The order of the low levels of two electrons on six charges 2/3 (line, R = 2.5 bohr)

Two electrons move in the continuum around fixed point charges: X(1), X(2), X(3), X(4), X(5) and X(6) lie on a line in that order, with spacing R, where R = 2.5. In atomic units Ĥ = h₁ + h₂ + 1/r₁₂, with h = −∇²/2 − (2/3)/r_X(1) − (2/3)/r_X(2) − (2/3)/r_X(3) − (2/3)/r_X(4) − (2/3)/r_X(5) − (2/3)/r_X(6). Energies omit the Coulomb energy among the centres, 5·(4/9)/2.5 + 4·(4/9)/5 + 3·(4/9)/7.5 + 2·(4/9)/10 + (4/9)/12.5 ≈ 1.547. The point group is D∞h, of whose rotations about the z axis only multiples of 45° are used to sort the states. Levels are numbered 1¹Σg⁺, 2¹Σg⁺, … in each sector. How much of their order can be proved?

Bounds are rounded outwards (lower ones down, upper ones up). Gaps come from the printed numbers.

The states of h below −0.382 are counted by the eigenvalues above 1 of its Birman–Schwinger kernel. Expanding that in 1224 Sturmians, with a bound on the rest, shows that eigenvalue number 24 is at most 0.995, so there are only 23: 5×σg + 4×σu + 3×πu + 2×πg + δg + δu. Gaussian orbitals |i⟩ approximate those, and σu + σg more allow for correlation. Bounds on their residuals prove h ≥ Σ eᵢ|i⟩⟨i| − 0.382(1 − P), where P projects on all 25. These are the main ones used below, with their radius about the centre of charge, their mean inverse distance from each kind of centre (which shows where they sit) and their e:

orbital | √⟨r²⟩ | ⟨1/r_X(1)⟩ | ⟨1/r_X(2)⟩ | ⟨1/r_X(3)⟩ | e
1σg | 2.59 | 0.18 | 0.34 | 0.58 | −1.1502
1σu | 3.87 | 0.24 | 0.44 | 0.38 | −1.0445
2σg | 4.62 | 0.30 | 0.39 | 0.33 | −0.9250
2σu | 5.12 | 0.35 | 0.28 | 0.36 | −0.7922
1πu | 3.7 | 0.16 | 0.24 | 0.32 | −0.6965
3σg | 5.9 | 0.36 | 0.31 | 0.25 | −0.6449
1πg | 4.9 | 0.19 | 0.25 | 0.24 | −0.6012

Without repulsion a configuration has its bare energy, the sum of its e. A state with an electron outside P is only known to lie above −1.1502 − 0.382 = −1.5322, a ceiling on every bound from these orbitals. Bazley's projection restores part of the repulsion: by Cauchy–Schwarz, 1/r₁₂ is at least the operator that is (Q r₁₂ Q)⁻¹ on a set Q of configurations and 0 elsewhere, so that replacement lowers every level. Here Q holds all 625 products, and the true Ĥ in the same space gives upper bounds (28 s). Each gap is relative to the level's distance below the one-electron ion at −1.149.

level | leading configuration (uncertified) | its bare energy | lower | upper | gap
1¹Σg⁺ | (1σg)² 59% | −1.1502 − 1.1502 = −2.3004 | −2.014 | −2.007 | 0.82%
1³Σu⁺ | 1σg 1σu 91% | −1.1502 − 1.0445 = −2.1947 | −1.999 | −1.995 | 0.47%
1¹Σu⁺ | 1σg 1σu 63% | −1.1502 − 1.0445 = −2.1947 | −1.890 | −1.881 | 1.2%
1³Σg⁺ | 1σg 2σg 91% | −1.1502 − 0.9250 = −2.0752 | −1.869 | −1.864 | 0.70%
2¹Σg⁺ | (1σu)² 28% | −1.0445 − 1.0445 = −2.0890 | −1.842 | −1.826 | 2.4%
2³Σu⁺ | 1σu 2σg 78% | −1.0445 − 0.9250 = −1.9695 | −1.787 | −1.781 | 0.95%
3¹Σg⁺ | 1σg 2σg 42% | −1.1502 − 0.9250 = −2.0752 | −1.759 | −1.747 | 2.0%
3³Σu⁺ | 1σg 2σu 84% | −1.1502 − 0.7922 = −1.9424 | −1.729 | −1.723 | 1.0%
2¹Σu⁺ | 1σu 2σg 26% | −1.0445 − 0.9250 = −1.9695 | −1.709 | −1.690 | 3.5%
4¹Σg⁺ | (2σg)² 31% | −0.9250 − 0.9250 = −1.8500 | −1.645 | −1.628 | 3.5%
2³Σg⁺ | 1σu 2σu 75% | −1.0445 − 0.7922 = −1.8367 | −1.643 | −1.635 | 1.6%
3¹Σu⁺ | 1σu 2σg 34% | −1.0445 − 0.9250 = −1.9695 | −1.627 | −1.613 | 3.0%
1³Πu | 1σg 1πu 84% | −1.1502 − 0.6965 = −1.8467 | −1.620 | −1.614 | 1.3%
1¹Πu | 1σg 1πu 70% | −1.1502 − 0.6965 = −1.8467 | −1.599 | −1.591 | 1.8%
3³Σg⁺ | 1σg 3σg 82% | −1.1502 − 0.6449 = −1.7951 | −1.596 | −1.579 | 4.0%
1¹Πg | 1σg 1πg 55% | −1.1502 − 0.6012 = −1.7514 | −1.582 | −1.577 | 1.2%
5¹Σg⁺ | 1σg 3σg 25% | −1.1502 − 0.6449 = −1.7951 | −1.579 | −1.551 | 7.0%
1³Πg | 1σg 1πg 58% | −1.1502 − 0.6012 = −1.7514 | −1.573 | −1.568 | 1.2%
4³Σu⁺ | 2σg 2σu 74% | −0.9250 − 0.7922 = −1.7172 | −1.547 | −1.538 | 2.3%

The same calculation puts every other level at −1.533 or above, so exactly 8·1 + 2·2 + 7·3 + 2·6 = 45 states lie lower, counting each level's spin and spatial degeneracy. The proved order is 1¹Σg⁺ < 1³Σu⁺ < 1¹Σu⁺ < 1³Σg⁺ < 2¹Σg⁺ < 2³Σu⁺ < 3¹Σg⁺ < 3³Σu⁺ < 2¹Σu⁺ < {4¹Σg⁺, 2³Σg⁺} < {3¹Σu⁺, 1³Πu} < {1¹Πu, 3³Σg⁺, 1¹Πg, 5¹Σg⁺, 1³Πg} < 4³Σu⁺, with chains of overlapping enclosures in braces. Within braces, 1¹Πu lies below 1¹Πg and 5¹Σg⁺; 3³Σg⁺ and 1¹Πg lie below 1³Πg.

Separate Temple–Lehmann bounds with correlated Gaussians narrow 1¹Σg⁺ to [−2.0083602, −2.0083257], 1³Σu⁺ to [−1.9957483, −1.9957314], 1¹Σu⁺ to [−1.8833154, −1.8832591], 2³Σu⁺ to [−1.782287, −1.782231] and 3³Σu⁺ to [−1.724652, −1.724559].

Where one configuration makes up at least half of both a triplet and a singlet of the same symmetry, the best of these enclosures test Hund's rule. The means are those of the pure configuration in each spin:

configuration | levels | ⟨r₁₂⟩ | ⟨1/r₁₂⟩ | singlet − triplet | lower level
1σg 1σu | 1³Σu⁺, 1¹Σu⁺ | 5.24, 3.14 | 0.223, 0.433 | [0.1124160, 0.1124892] | triplet
1σg 1πu | 1³Πu, 1¹Πu | 4.43, 3.95 | 0.266, 0.330 | [0.015, 0.029] | triplet
1σg 1πg | 1³Πg, 1¹Πg | 5.20, 5.13 | 0.228, 0.251 | [−0.014, −0.004] | singlet